Ground-state bootstrap of two coupled Kerr oscillators with two-photon driving

Bosonic modes a and b have, with no cut-off on the number of quanta,
  H = a†²a² + 2(a†² + a²) + 2b†²b² − b†b − 0.25(a†b + b†a).
Bound its lowest eigenvalue E₀ on both sides.

Bounds, including derived ones, are rounded outwards (lower ones down, upper ones up). Widths and growth factors come from the printed numbers, and keep two significant digits.

Means are taken in a ground state, averaged over (a, b) → (−a, −b) and complex conjugation, so they are real. The equations of motion are
  [a, H] = 2a†a² + 4a† − 0.25b
  [b, H] = 4b†b² − 0.25a − b
Stationarity, ⟨[O, H]⟩ = 0, gives
  O = a²: 4⟨a†a³⟩ + 2⟨a²⟩ + 8⟨a†a⟩ − 0.5⟨ab⟩ + 4 = 0
  O = a†b: −2⟨a†b†a²⟩ + 4⟨b†²ab⟩ − 0.25⟨a†a⟩ − 4⟨ab⟩ − ⟨b†a⟩ + 0.25⟨b†b⟩ = 0
  O = ab: 2⟨a†a²b⟩ + 4⟨b†ab²⟩ − 0.25⟨a²⟩ − ⟨ab⟩ + 4⟨b†a⟩ − 0.25⟨b²⟩ = 0
  O = b²: 8⟨b†b³⟩ − 0.5⟨ab⟩ + 2⟨b²⟩ = 0
No operator lowers the ground energy, so ⟨O†[H, O]⟩ ≥ 0:
  O = a: −2⟨a†²a²⟩ − 4⟨a²⟩ + 0.25⟨b†a⟩ ≥ 0
  O = a†: 2⟨a†²a²⟩ + 4⟨a²⟩ + 4⟨a†a⟩ − 0.25⟨b†a⟩ ≥ 0
  O = b: −4⟨b†²b²⟩ + 0.25⟨b†a⟩ + ⟨b†b⟩ ≥ 0
  O = b†: 4⟨b†²b²⟩ − 0.25⟨b†a⟩ + 7⟨b†b⟩ − 1 ≥ 0
  O = a†a: −8⟨a²⟩ + 0.25⟨b†a⟩ ≥ 0
  O = a†b: 2⟨a†²b†a²b⟩ − 4⟨a†b†²ab²⟩ + 0.25⟨a†b†a²⟩ + 4⟨b†a²b⟩ + 5⟨a†b†ab⟩ − 0.25⟨b†²ab⟩ − 4⟨b†²b²⟩ + 0.25⟨b†a⟩ + ⟨b†b⟩ ≥ 0

For a short certificate, H equals −5.34 + v†Gv, where the positive pivots of G's Gaussian elimination show that it is a sum of squares:
  v = (b², ab, a², b†b, a†b, a†a, 1), G = [1.094, −0.216, 0, 0, −0.0121, 0, 0; −0.216, 0.0438, 0.0072, 0.0121, 0.006, 0, 0; 0, 0.0072, 0.9739, −0.006, 0, 0, 2; 0, 0.0121, −0.006, 0.906, 0.216, −0.0485, −0.9796; −0.0121, 0.006, 0, 0.216, 0.0532, −0.0072, −0.2428; 0, 0, 0, −0.0485, −0.0072, 0.0261, −0.01305; 0, 0, 2, −0.9796, −0.2428, −0.01305, 5.34], pivots ≈ 1.1, 0.0012, 0.93, 0.77, 0.0010, 0.0084, 0.021
So E₀ ≥ −5.34.

By themselves, squares O†O with O above degree 2 add nothing, since their leading terms can't cancel. They count in the rows that impose both ⟨O†O⟩ ≥ 0 and ⟨O†[H, O]⟩ ≥ 0. The table has the least and greatest ⟨H⟩ that the constraints allow, for all O up to a degree, from exactly checked semidefinite duals. The width between them is relative to 0.663, the best upper bound's gain over the best coherent state, whose energy is about −4.530.

constraints | free moments | lower | upper | width | seconds
squares only | 25 | −5.230 | none | — | 0.03
both, degree 2 | 35 | −5.230 | −2.290 | 4.4 | 0.07
both, degree 3 | 76 | −5.1961 | −5.1910 | 0.0077 | 0.6
both, degree 4 | 138 | −5.193377486 | −5.19240 | 0.0015 | 7
both, degree 5 | 225 | −5.193377484 | −5.193377483 | 1.5×10⁻⁹ | 87

A trial state with 30 oscillator states a mode gives E₀ ≤ −5.193377483. With constraints left out at degree 3, each bound's distance from the opposite end of the best interval, [−5.193377484, −5.193377483], grows by the factor in brackets:

restriction | lower | upper
O above degree 2 only annihilates | −5.223 (×11) | −4.599 (×250)
O above degree 2 has at most one creation operator | −5.1980 (×1.7) | −5.159 (×14)
no O above degree 2 mixes modes | −5.222 (×11) | −4.735 (×190)
⟨O†[H, O]⟩ ≥ 0 only to degree 2, stationarity kept | −5.1963 (×1.1) | −5.176 (×7.3)
⟨O†O⟩ only to degree 2 | −5.218 (×9.0) | −4.207 (×410)

With ⟨H⟩ at most the trial state's energy, the constraints bound other means, beside uncertified values.

mean of | certified at degree 3 | an optimum with squares only
a†a | [2.03, 2.15] | 2.12
b†b | [0.9414, 0.9479] | 0.93
a†²a² | [4.148, 4.168] | 4.14
a†² + a² | [−4.0802, −4.0709] | −4.07
a†b + b†a | [1.390, 1.414] | 1.57
a†b† + ab | [−1.342, −1.330] | −1.32
a†b†ab | [1.88, 2.02] | 1.95

The best coherent state, rounded to a = 1.4i and b = 0.6i, gives E₀ ≤ −4.519. On the Fock states |1, 1⟩, |2, 0⟩, |3, 1⟩, |4, 0⟩, |5, 1⟩,
  H = [−1, −0.25√2, 2√6, 0, 0; −0.25√2, 2, 0, 4√3, 0; 2√6, 0, 5, −0.5, 4√5; 0, 4√3, −0.5, 12, 0; 0, 0, 4√5, 0, 19],
and the vector (1, 0.13, −0.77, −0.08, 0.29) gives E₀ ≤ −4.80. The ratio ⟨a†²a²⟩/⟨a†a⟩² is in [0.89, 1.02], which doesn't decide between bunching and antibunching.